The spin of six strongly repelling electrons on the complete graph on 7 sites

The seven sites have one orbital each, and the 21 bonds are 1–2–…–7, 1–3, 1–4, 1–5, 1–6, 1–7, 2–4, 2–5, 2–6, 2–7, 3–5, 3–6, 3–7, 4–6, 4–7 and 5–7. The Hamiltonian is H = −t Σ hᵢⱼ + U Σ nᵢ↑nᵢ↓, where hᵢⱼ = Σσ (c†ᵢσ cⱼσ + h.c.) hops along a bond. Here t = −1, so energies are in units of |t|.

This finite Hubbard model holds six electrons, and E(S) is its lowest energy with total spin S. Which spin does the ground state have at large U, and from which U on can that be proved?

Each U that suffices for the proof is rounded up (after a tiny safety margin that can shift even round values).

The one-electron levels are −1 (six times) and 6. The fully polarized state fills the lowest six, for an energy of −6.0000 at any U. There is one hole, and the product of the matrix elements −t is positive around every loop, so Nagaoka's theorem puts that state among the lowest at U = ∞. Let T be the hopping, P project on states with no doubly occupied site, and Q = 1 − P. At U = ∞ only PTP is left.

S | multiplets in P | in Q | lowest of T | lowest of PTP
0 | 35 | 455 | −6.0000 | −3.0000
1 | 63 | 525 | −6.0000 | −4.0000
2 | 35 | 105 | −6.0000 | −5.0000
3 | 7 | 0 | −6.0000 | −6.0000

The septet wins at U = ∞, and since that state feels no repulsion, its energy E* ≈ −6.0000 is an upper bound at every U. For another spin, let γ be the height of PTP above E*, and κ the depth of T below E*, so that Q(H − E*)Q ≥ U − κ. With B = QTP, the Schur complement shows that this spin lies above E* once U > κ + ‖B(PTP − E*)⁻¹B†‖, and more crudely once U > κ + ‖B‖²/γ. For S = 2 the crude value is about 0.0000 + 20.00/1.0000. Keeping all of QHQ gives the exact U at which the spin passes E*. Each value is rounded up and verified (0.3 s in all), and covers every larger U.

S | κ | γ | ‖B‖² | U that suffices: crude | with the resolvent | with all of QHQ
0 | 0.0000 | 3.0000 | 32.00 | 10.7 | 4.01 | 0.01
1 | 0.0000 | 2.0000 | 28.00 | 14.1 | 5.01 | 0.01
2 | 0.0000 | 1.0000 | 20.00 | 20.1 | 6.01 | 0.01

So the ground state is a septet for every U ≥ 0.01. The six electrons all fit in the lowest, degenerate level, so κ = 0 and reversing a spin can gain no hopping energy. Each other spin starts at or above E* and is concave in U, so it lies above E* for every U > 0. This is flat-band ferromagnetism. Uncertified values of E(S) − E*, for the spins that depend on U, are:

U | S = 0 | S = 1 | S = 2
0.5 | 0.206 | 0.136 | 0.067
1 | 0.394 | 0.258 | 0.127
2 | 0.725 | 0.469 | 0.228
5 | 1.417 | 0.901 | 0.432
10 | 2.000 | 1.272 | 0.610

Other electron numbers N < 7 go the same way. Near ties at U = ∞ are left undecided.

N | E*
2 | −2.000 (S = 0 or 1, within 0.01)
3 | −3.000 (S = 1/2 or 3/2, within 0.01)
4 | −4.000 (S = 0, 1 or 2, within 0.01)
5 | −5.000 (S = 1/2, 3/2 or 5/2, within 0.01)